Weighted cluster bounds for the t–Jz model on the simple cubic lattice at n = 1/3

Spin-½ electrons move on an infinite three-dimensional lattice, and the operators c are projected so that no site is doubly occupied. The bond vectors, in the lattice basis, are (1,0,0), (0,1,0), (0,0,1). Each site has six bonds.

  H = Σ_bonds [−t T_ij + Jz(Sᶻ_i Sᶻ_j − (1/4) n_i n_j)],

with T_ij = Σ_σ (c†_iσ c_jσ + h.c.), n_i = n_i↑ + n_i↓ and S_i the spin at i. Here t = 1 and Jz = 1.5. There are n = 1/3 electrons per site, with any magnetization, and e is the ground-state energy per site. How well do clusters of 2 to 10 sites bound e from below?

Bounds are rounded outwards (lower ones down, upper ones up), and a tiny safety margin can shift even round values. Unless stated otherwise, gaps and percentages come from the printed numbers.

Single bonds. First write H as a sum of two-site operators h.
  3 per cell: h = −T_12 + 1.5 Sᶻ_1 Sᶻ_2 − 0.375 n_1 n_2. With N = 0 to 2 electrons the lowest levels are 0, −1 and −0.75.
A bond holds N = 2/3 on average, and the cheapest mixture has N = 0 and 1, with weights 1/3 and 2/3, so e ≥ 3 × [1/3 × (0) + 2/3 × (−1)] = −2.0000.

Upper bounds come from trial states. Uncorrelated sites, filled at random, have energy −0.125. A Fermi sea with one fixed spin direction on each site (a net spin of 0.17 per site) gives e ≤ −1.0038. Separate rods holding 2/3 of the bonds, in matrix-product states of bond dimension 50, give e ≤ −0.9286. A gap is the distance from a lower bound to −1.0038, relative to the energy −0.125 + 1.0038 = 0.8788 gained over the uncorrelated sites.

Anderson's clusters. Averaging a ground state over the lattice's symmetries keeps its energy and gives equivalent terms equal means. So if a cluster operator h has the same total coefficient, for each type of term, as one cell of H − μ Σ n_i, then e − (1/3)μ = ⟨h⟩, which is at least the lowest level λ of h over all sectors of particle number and Sᶻ. Each bound has its own best μ, and a cluster's means refer to a mixture of the lowest states of h with the right density. The table gives the lower bound on e when each total is shared equally, and when the shares are optimized. Sites are named by position, so 100 is the site at (1,0,0).
row | sites | shape | bonds | largest sector | equal weights | optimized | gap | seconds
(a) | 000 001 010 | path | 2 | 6 | −2.1214 | −2.0001 | 113% | <0.1
(b) | 000 001 010 011 | 4-ring | 4 | 12 | −1.8071 | −1.8071 | 91% | <0.1
(c) | 000 001 010 100 | star | 3 | 12 | −1.9580 | −1.8116 | 92% | <0.1
(d) | 000 001 010 011 100 | 4-ring, one dangling site | 5 | 30 | −1.8459 | −1.7734 | 88% | <0.1
(e) | 001 010 011 012 021 | star | 4 | 30 | −1.9266 | −1.7602 | 86% | <0.1
(f) | 000 001 010 011 100 101 | two 4-rings | 7 | 90 | −1.8016 | −1.7638 | 86% | 0.2
(g) | 001 010 011 012 021 111 | star | 5 | 90 | −1.9370 | −1.7501 | 85% | 0.2
(h) | 000 001 010 011 100 101 110 | three 4-rings | 9 | 210 | −1.6797 | −1.6577 | 74% | 0.4
(i) | 011 101 110 111 112 121 211 | star | 6 | 210 | −1.8111 | −1.6110 | 69% | 0.5
(j) | 000 001 010 011 100 101 110 111 | six 4-rings | 12 | 560 | −1.5360 | −1.5360 | 61% | 0.8
(k) | 011 012 101 110 111 112 121 211 | 4-ring, four dangling sites | 8 | 560 | −1.7791 | −1.5706 | 64% | 2
(l) | 000 001 002 010 011 100 101 110 111 | six 4-rings, one dangling site | 13 | 1680 | −1.5351 | −1.5055 | 57% | 2
(m) | 010 011 012 101 110 111 112 121 211 | two 4-rings, three dangling sites | 10 | 1680 | −1.7031 | −1.5312 | 60% | 5
(n) | 000 001 002 010 011 012 100 101 110 111 | seven 4-rings | 15 | 4200 | −1.5256 | −1.4837 | 55% | 12
(o) | 010 011 012 021 101 110 111 112 121 211 | three 4-rings, two dangling sites | 12 | 4200 | −1.6145 | −1.4776 | 54% | 11
With equal weights (d), (e), (g), (i), (k), (m) and (o) each lose to some smaller cluster. Optimized, (l) with 9 sites beats every equal-weight row. At equal size, optimized (e) beats (d), (g) beats (f), (i) beats (h) and (o) beats (n) despite having fewer bonds.

Number the sites as listed, from 1. Row (c) has bonds 12 13 14. Its optimized weights, at μ = −3.61, round to
  h = −3(T_12 + T_13 + T_14)/3 + 4.5(Sᶻ_1 Sᶻ_2 + Sᶻ_1 Sᶻ_3 + Sᶻ_1 Sᶻ_4)/3 − 1.125(n_1 n_2 + n_1 n_3 + n_1 n_4)/3 + 2.05 n_1 + 1.56(n_2 + n_3 + n_4)/3.
With 0, 1, 2, … electrons the lowest levels are about 0.00, −0.608, −0.608, 0.04, 1.36. The proved minimum gives e ≥ −0.6085 − 3.61 × 1/3 ≥ −1.8119. A separate certificate, not shown, has less rounded coefficients, and its own minimum over all particle numbers gives −1.8116.

Row (e) has bonds 13 23 34 35. Its optimized weights, at μ = −4.04, round to
  h = −3(T_13 + T_23 + T_34 + T_35)/4 + 4.5(Sᶻ_1 Sᶻ_3 + Sᶻ_2 Sᶻ_3 + Sᶻ_3 Sᶻ_4 + Sᶻ_3 Sᶻ_5)/4 − 1.125(n_1 n_3 + n_2 n_3 + n_3 n_4 + n_3 n_5)/4 + 1.97(n_1 + n_2 + n_4 + n_5)/4 + 2.07 n_3.
The levels are about 0.00, −0.413, −0.413, 0.13, 0.68, 1.79. The proved minimum gives e ≥ −0.4135 − 4.04 × 1/3 ≥ −1.7602.

Row (g) has bonds 13 23 34 35 36. Its optimized weights, at μ = −1.48, round to
  h = −3(T_13 + T_23 + T_34 + T_35 + T_36)/5 + 4.5(Sᶻ_1 Sᶻ_3 + Sᶻ_2 Sᶻ_3 + Sᶻ_3 Sᶻ_4 + Sᶻ_3 Sᶻ_5 + Sᶻ_3 Sᶻ_6)/5 − 1.125(n_1 n_3 + n_2 n_3 + n_3 n_4 + n_3 n_5 + n_3 n_6)/5 − 0.14(n_1 + n_2 + n_4 + n_5 + n_6)/5 + 1.62 n_3.
The levels are about 0.00, −0.78, −1.257, −1.255, −1.255, −1.240, −0.77. The proved minimum gives e ≥ −1.2567 − 1.48 × 1/3 ≥ −1.7501.

Row (l) has bonds 12 14 16 23 25 27 45 48 59 67 68 79 89. In its certificate, at μ = −2.04, h is the sum over rows of the coefficient times the average of the operators.
operators | equal share | mean at equal shares (uncertified) | optimized coefficient, rounded
T_ij, total −3:
  T_12, T_25, T_27 | 3/13 | 0.43 | −0.88
  T_14, T_16, T_45, T_59, T_67, T_79 | 6/13 | 0.43 | −1.3
  T_23 | 1/13 | 0.68 | −0.26
  T_48, T_68, T_89 | 3/13 | 0.53 | −0.56
Sᶻ_i Sᶻ_j, total 4.5:
  Sᶻ_1 Sᶻ_2, Sᶻ_2 Sᶻ_5, Sᶻ_2 Sᶻ_7 | 3/13 | −0.01 | 1.59
  Sᶻ_1 Sᶻ_4, Sᶻ_1 Sᶻ_6, Sᶻ_4 Sᶻ_5, Sᶻ_5 Sᶻ_9, Sᶻ_6 Sᶻ_7, Sᶻ_7 Sᶻ_9 | 6/13 | −0.01 | 1.63
  Sᶻ_2 Sᶻ_3 | 1/13 | −0.005 | 0.58
  Sᶻ_4 Sᶻ_8, Sᶻ_6 Sᶻ_8, Sᶻ_8 Sᶻ_9 | 3/13 | −0.02 | 0.7
n_i n_j, total −1.125:
  n_1 n_2, n_2 n_5, n_2 n_7 | 3/13 | 0.11 | −0.36
  n_1 n_4, n_1 n_6, n_4 n_5, n_5 n_9, n_6 n_7, n_7 n_9 | 6/13 | 0.05 | −0.34
  n_2 n_3 | 1/13 | 0.05 | −0.3
  n_4 n_8, n_6 n_8, n_8 n_9 | 3/13 | 0.08 | −0.125
n_i, total 2.04:
  n_1, n_5, n_7 | 1/3 | 0.28 | 0.63
  n_2 | 1/9 | 0.53 | 0.6
  n_3 | 1/9 | 0.30 | 0.19
  n_4, n_6, n_9 | 1/3 | 0.31 | 0.45
  n_8 | 1/9 | 0.41 | 0.17
The levels are about 0.00, −0.47, −0.825, −0.826, −0.825, −0.825, −0.75, −0.53, −0.33, −0.21. The proved minimum gives e ≥ −0.8257 − 2.04 × 1/3 = −1.5057. A separate certificate with less rounded coefficients gives −1.5055. Equal weights let ⟨n_2⟩ exceed ⟨n_1⟩ by 0.25, and the optimum brings both to about 0.33.

Reweighting (l) gains 0.0296, or 5.6% of its gap at equal weights. By the unrounded bounds of separate runs, reweighting only n_i gives 66% of that gain, only n_i n_j gives 53%, only Sᶻ_i Sᶻ_j gives 18% and only T_ij gives 6%. Reweighting all but n_i gives 70%, all but n_i n_j gives 95%, all but Sᶻ_i Sᶻ_j gives 97% and all but T_ij gives 92%.

The gap 0.5017 of (l) splits among the terms of H by the difference of their uncertified means:
term | coefficient per site | mean in the bound | in the best trial state | part of the gap
T_ij | −3 | 0.45043 | 0.30148 | 0.4469
Sᶻ_i Sᶻ_j | 4.5 | −0.01343 | 0.00000 | 0.0604
n_i n_j | −1.125 | 0.08335 | 0.08839 | −0.0057
These approximate parts add up to 0.5016.

Result: −1.4776 ≤ e ≤ −1.0038, a gap of 54%. The lower bound comes from row (o), by a separate certificate that is not shown.